Bound states of a network with twelve attractive vertices and two leads

The wires are AC, CE, DG, EN, FN, GH, IJ, JK, KM of length 1; AB, CD, DF, GI, IL, MN of length 2. Half-infinite leads start at B and H. A continuous ψ has the energy ∫ψ′² + Σαψ(vertex)², with α = −2 at A, B, C, D, E, F, H, J, K, L, M and N; α = 0 at G and I. Count the levels λ = −κ² below the continuum, and bound them.

Bounds on λ and κ are rounded outwards (lower ones down, upper ones up), and for the supersolution κ coth κℓ is rounded down and κ/sinh κℓ up. Percentages and factors come from the printed bounds, and are rounded up.

For given vertex values, named after the vertices, the least energy is approached with ψ linear on the wires and nearly constant on the leads:

−A²/2 − 3B²/2 + C²/2 − F²/2 + 5G²/2 − H² + 2I² − 3L²/2 − M²/2 + N²/2 − AB − 2AC − CD − 2CE − DF − 2DG − 2EN − 2FN − 2GH − GI − 2IJ − IL − 2JK − 2KM − MN
= −(3/2)(B + A/3)² − (1/3)(A + 3C)² − (H + G)² − (3/2)(L + I/3)² + (7/2)(C − D/7 − 2E/7)² − (2/7)(E + D/2 + 7N/2)² − (1/2)(F + D + 2N)² + (1/2)(D − 2G + 3N)² + (3/2)(G − I/3 + 2N)² + 2(I − J/2 + N/2)² − (1/2)(J + 2K − N)² + 2(K − M/2 − N/2)² − (M + N)² − 4N².

With nine negative squares, there are exactly nine negative levels.

Cutting every wire at its midpoint lowers all levels, and forcing ψ = 0 at a vertex's neighbours raises the lowest. Either way, each attractive vertex is left at the centre of a star, whose κ solves one equation.

vertex | cut star | pinned star
A, F, M | κ[tanh(κ/2) + tanh(κ)] = 2, κ ≤ 1.362 | κ[coth(κ) + coth(2κ)] = 2, κ ≥ 0.742
B | κ[1 + tanh(κ)] = 2, κ ≤ 1.109 | κ[1 + coth(2κ)] = 2, κ ≥ 0.98
C, N | κ[2 tanh(κ/2) + tanh(κ)] = 2, κ ≤ 1.107 | unbound: Σ1/ℓ = 5/2 ≥ 2
D | κ[tanh(κ/2) + 2 tanh(κ)] = 2, κ ≤ 1.005 | unbound: Σ1/ℓ = 2 ≥ 2
E, J, K | κ[2 tanh(κ/2)] = 2, κ ≤ 1.544 | unbound: Σ1/ℓ = 2 ≥ 2
H | κ[1 + tanh(κ/2)] = 2, κ ≤ 1.279 | κ[1 + coth(κ)] = 2, κ ≥ 0.796
L | κ[tanh(κ)] = 2, κ ≤ 2.066 | κ[coth(2κ)] = 2, κ ≥ 1.99

So −4.27 ≤ λ₁ ≤ −3.96.

For given vertex values, the least energy plus κ²∫ψ² is a quadratic form. Its matrix Q has the diagonal α + κ×(leads) + Σκ coth κℓ and the off-diagonals −κ/sinh κℓ. At κ = 2.01, (κ coth κℓ, κ/sinh κℓ) is (2.083, 0.549) for ℓ = 1; (2.011, 0.073) for ℓ = 2. Rounded down and applied to (1, 1, 1, 1, 1, 1, 1, 1, 1, 1, 1, 20, 1, 1), Q gives

A: 2.094×1 − 0.073×1 − 0.549×1 = 1.472
B: 2.021×1 − 0.073×1 = 1.948
C: 4.177×1 − 0.549×(1 + 1) − 0.073×1 = 3.006
D: 4.105×1 − 0.073×(1 + 1) − 0.549×1 = 3.41
E: 2.166×1 − 0.549×(1 + 1) = 1.068
F: 2.094×1 − 0.073×1 − 0.549×1 = 1.472
G: 6.177×1 − 0.549×(1 + 1) − 0.073×1 = 5.006
H: 2.093×1 − 0.549×1 = 1.544
I: 6.105×1 − 0.073×(1 + 20) − 0.549×1 = 4.023
J: 2.166×1 − 0.549×(1 + 1) = 1.068
K: 2.166×1 − 0.549×(1 + 1) = 1.068
L: 0.011×20 − 0.073×1 = 0.147
M: 2.094×1 − 0.549×1 − 0.073×1 = 1.472
N: 4.177×1 − 0.549×(1 + 1) − 0.073×1 = 3.006

Such a positive vector with no negative row (a supersolution) makes Q positive semidefinite, so λ₁ ≥ −4.0401. In general Q has one negative pivot for each level below −κ². Take the pivots from A to N.

At κ = 2 they are 2.08, 2.00, 4.00, 4.08, 2.07, 2.07, 6.08, 2.02, 6.08, 2.10, 2.00, 0.00044, 1.92, 3.85, and at 1.999 the negative one is L's −0.00056, so −4.0000 ≤ λ₁ ≤ −3.9960.
At κ = 1.381 they are 0.959, 0.741, 1.93, 2.34, 0.848, 0.946, 4.29, 0.820, 4.34, 1.01, 0.590, −0.617, 0.030, 0.250, and at 1.38 the negative ones are L's −0.62 and N's −0.077, so −1.9072 ≤ λ₂ ≤ −1.9044.
At κ = 1.249 they are 0.739, 0.457, 1.28, 1.97, 0.463, 0.717, 3.89, 0.565, 3.99, 0.793, 0.177, −0.756, −2.66, 0.0025, and at 1.248 the negative ones are L's −0.76, M's −2.7 and N's −0.017, so −1.5601 ≤ λ₃ ≤ −1.5575.
At κ = 1.103 they are 0.506, 0.114, −0.863, 1.71, 1.50, 0.470, 3.45, 0.283, 3.61, 0.564, −0.447, −0.877, 2.05, 0.018, and at 1.102 the negative ones are C's −0.92, K's −0.45, L's −0.88 and N's −0.0055, so −1.2167 ≤ λ₄ ≤ −1.2144.
At κ = 0.961 they are 0.293, −0.317, 1.30, 1.23, −0.020, 0.324, 3.83, 0.058, 3.20, 0.349, −1.54, −1.02, 0.785, 0.438, and at 0.96 the negative ones are B's −0.32, E's −0.029, K's −1.6, L's −1.0 and N's −0.61, so −0.9236 ≤ λ₅ ≤ −0.9216.
At κ = 0.924 they are 0.241, −0.475, 0.815, 1.10, −0.484, 0.175, 2.75, −0.082, 3.29, 0.309, −1.92, −1.05, 0.646, 0.083, and at 0.923 the negative ones are B's −0.48, E's −0.50, H's −0.085, K's −1.9, L's −1.1 and N's −0.023, so −0.8538 ≤ λ₆ ≤ −0.8519.
At κ = 0.731 they are −0.014, 8.75, −1.98, 0.865, 0.737, −0.169, 3.07, −0.370, 2.79, 0.043, −19.1, −1.23, 0.042, 0.262, and at 0.73 the negative ones are A's −0.015, C's −2.0, F's −0.17, H's −0.37, K's −20, L's −1.2 and N's −0.021, so −0.5344 ≤ λ₇ ≤ −0.5329.
At κ = 0.597 they are −0.166, 0.269, −12.7, 0.564, 0.301, −0.449, 2.36, −0.663, 2.52, −0.120, 7.62, −1.34, −0.267, 0.021, and at 0.596 the negative ones are A's −0.17, C's −13, F's −0.45, H's −0.67, J's −0.12, L's −1.3, M's −0.27 and N's −0.014, so −0.3565 ≤ λ₈ ≤ −0.3552.
At κ = 0.197 they are −0.461, −0.763, 4.13, 0.0067, −2.27, −3.80, 0.866, −1.93, 1.95, −0.480, 2.08, −1.59, −0.898, 0.0049, and at 0.196 the negative ones are A's −0.46, B's −0.76, E's −2.5, F's −3.8, H's −1.9, J's −0.48, L's −1.6, M's −0.90 and N's −0.025, so −0.03881 ≤ λ₉ ≤ −0.03841.

Against those upper bounds, κ² of the deepest cut stars overstates the binding energies by at most 6.9%, 26%, 54%, 97%, a factor of 2.1, a factor of 2.2, a factor of 3.5, a factor of 4.7 and a factor of 33, and the supersolution, with κ set just above the numerical ground state's, overstates the first by at most 1.2%.

With R the inverse of the zero-energy form's matrix, changing one α by −1/Rᵥᵥ makes that form singular, and a level passes through zero.

vertex | α | Rᵥᵥ | the count becomes
A | −2 | −21/4 | 8 for α ≥ −38/21 ≈ −1.81
B | −2 | −5/4 | 8 for α ≥ −6/5
C | −2 | −1/4 | 8 for α ≥ 2
D | −2 | −269/36 | 8 for α ≥ −502/269 ≈ −1.87
E | −2 | −83/36 | 8 for α ≥ −130/83 ≈ −1.57
F | −2 | −125/36 | 8 for α ≥ −214/125 ≈ −1.71
G | 0 | −11/36 | 8 for α ≥ 36/11 ≈ 3.27
H | −2 | −47/36 | 8 for α ≥ −58/47 ≈ −1.23
I | 0 | 1/4 | 10 for α < −4
J | −2 | −5/4 | 8 for α ≥ −6/5
K | −2 | 1/4 | 10 for α < −6
L | −2 | −23/36 | 8 for α ≥ −10/23 ≈ −0.435
M | −2 | −5/4 | 8 for α ≥ −6/5
N | −2 | −1/4 | 8 for α ≥ 2